Weighted Anderson clusters for the spin-½ Heisenberg chain of linked isosceles triangles

Each cell n ∈ ℤ has spins aₙ, bₙ and cₙ of length ½ (ħ = 1), and

H = Σₙ [aₙ·bₙ + bₙ·cₙ + 1.5 aₙ·cₙ + 0.5 cₙ·aₙ₊₁].

Bound the ground-state energy per cell, e, by sharing each coupling among its copies in a finite cluster, equally and then optimally.

Gaps come from the printed, rounded bounds.

If the translates of K add up to H, then e is at least K's lowest level. All bounds are verified and rounded outwards. On the consecutive sites a₁, b₁, c₁, a₂ (written a₁…a₂), equal shares give

K = a₁·b₁ + b₁·c₁ + (3/2) a₁·c₁ + (1/2) c₁·a₂.

For total spin 0, with a₁ + b₁ of length 0 or 1, the matrix is [[−9/8, −√3/8], [−√3/8, −7/8]]. The sectors of K begin at −1.25 for total spin 0 (2 multiplets), −1.160 for 1 (3) and 1 for 2 (1). So e ≥ −1.25.

On a₁…b₂, equal shares give

K = (1/2) (a₁·b₁ + a₂·b₂ + c₁·a₂) + b₁·c₁ + (3/2) a₁·c₁.

The sectors of K begin at −1.586 for total spin ½ (5 multiplets), −1.124 for 3/2 (4) and 1 for 5/2 (1). The lowest is a root of 64λ⁴ + 144λ³ + 28λ² − 77λ − 23. So e ≥ −1.586.

The lowest multiplet has ⟨a₁·b₁⟩ = 0.18 and ⟨a₂·b₂⟩ = −0.73. To first order, moving part of a positive coupling to a copy with a higher mean raises the level. Optimizing and rounding gives

K = 0.95 a₁·b₁ + 0.05 a₂·b₂ + b₁·c₁ + 1.5 a₁·c₁ + 0.5 c₁·a₂.

The sectors of K begin at −1.2332 for total spin ½, −1.154 for 3/2 and 1 for 5/2. So e ≥ −1.234.

Matrix-product states of bond dimension χ give e ≤ −1.133 (χ = 2), −1.1480 (χ = 4), −1.1499 (χ = 8), −1.1501 (χ = 16) and −1.1502 (χ = 32 to 48). For 14 of the 30 clusters tried, picked by their results, the table has the lower bound with equal shares, that level's total spin, and the bound with optimized shares. A gap is the distance to −1.1502 as a fraction of |e| ≈ 1.1502.

cluster | spins | states | equal shares | total spin | gap | optimized | gap | time
a₁…a₂ | 4 | 16 | −1.25 | 0 | 8.7% | −1.25 | 8.7% | 0.01 s
c₁…a₃ | 5 | 32 | −1.186 | ½ | 3.1% | −1.186 | 3.1% | 0.01 s
a₁…c₂ | 6 | 64 | −1.208 | 0 | 5.0% | −1.186 | 3.1% | 0.02 s
a₁…a₃ | 7 | 128 | −1.198 | ½ | 4.2% | −1.161 | 0.94% | 0.05 s
c₁…a₄ | 8 | 256 | −1.183 | 0 | 2.9% | −1.1592 | 0.78% | 0.1 s
a₁…c₃ | 9 | 512 | −1.168 | ½ | 1.5% | −1.1561 | 0.51% | 0.1 s
a₁…a₄ | 10 | 1024 | −1.183 | 0 | 2.9% | −1.1538 | 0.31% | 0.4 s
b₁…b₄ | 10 | 1024 | −1.641 | 0 | 43% | −1.1592 | 0.78% | 0.3 s
c₁…c₄ | 10 | 1024 | −1.183 | 0 | 2.9% | −1.1538 | 0.31% | 0.4 s
c₁…a₅ | 11 | 2048 | −1.179 | ½ | 2.5% | −1.1529 | 0.23% | 0.6 s
a₁…c₄ | 12 | 4096 | −1.163 | 0 | 1.1% | −1.1532 | 0.26% | 2 s
b₁…a₅ | 12 | 4096 | −1.381 | 1 | 20% | −1.1529 | 0.23% | 2 s
c₁…c₅ | 13 | 8192 | −1.175 | ½ | 2.2% | −1.1521 | 0.17% | 3 s
c₁…a₆ | 14 | 16384 | −1.175 | 0 | 2.2% | −1.1518 | 0.14% | 11 s

So −1.1518 ≤ e ≤ −1.1502. The lower bound comes from the row c₁…a₆, by a separate certificate that is not printed. Optimized, a₁…a₃ already beats the −1.163 of twelve spins with equal shares. The cluster b₁…b₄, which cuts a₁·b₁, a₁·c₁ on the left and b₄·c₄, a₄·c₄ on the right, leaves an optimized gap of 0.0090, which is 2.5 times the 0.0036 of c₁…c₄, which cuts b₁·c₁, a₁·c₁ on the left and c₄·a₅ on the right. On c₁…a₅ optimizing gains 0.0261. With the rest kept equal, reweighting aₙ·bₙ and bₙ·cₙ alone recovers 80% of the unrounded gain; aₙ·cₙ alone, 47%; cₙ·aₙ₊₁ alone, 98% (separate gains need not add up).

On c₁…a₆, the rounded shares below, listed from left to right, prove e ≥ −1.1527. This cluster's −1.1518 in the table above uses the shares before rounding. At the optimum, some state of the lowest level gives all copies of a term one mean. The means are uncertified.

term | copies' means at equal shares | new shares | common mean at the optimum | trial state
aₙ·bₙ | 0.24, −0.02, 0.005, −0.42 | 0.13, 0.37, 0.37, 0.13 | −0.020 | −0.017
bₙ·cₙ | −0.42, 0.005, −0.02, 0.24 | 0.13, 0.37, 0.37, 0.13 | −0.020 | −0.017
aₙ·cₙ | −0.57, −0.73, −0.73, −0.57 | 0.2, 0.55, 0.55, 0.2 | −0.701 | −0.708
cₙ·aₙ₊₁ | −0.42, −0.06, −0.09, −0.06, −0.42 | 0.03, 0.12, 0.19, 0.13, 0.03 | −0.119 | −0.110

Periodic rings have the uncertified energies per cell −1.1535 for 3 cells (below [−1.1518, −1.1502]), −1.151855 for 4 (below) and −1.1499 for 5 (above).

With coupling J on cₙ·aₙ₊₁, the cluster a₁…b₂ has these rounded best shares. The upper bounds use χ ≤ 16.

J | equal-share bound | shares of aₙ·bₙ | e ≥ | e ≤
0.25 | −1.565 | 1, 0 | −1.155 | −1.130
0.75 | −1.623 | 0.9, 0.1 | −1.344 | −1.187
1 | −1.677 | 0.75, 0.25 | −1.484 | −1.262
1.5 | −1.834 | 0.7, 0.3 | −1.734 | −1.524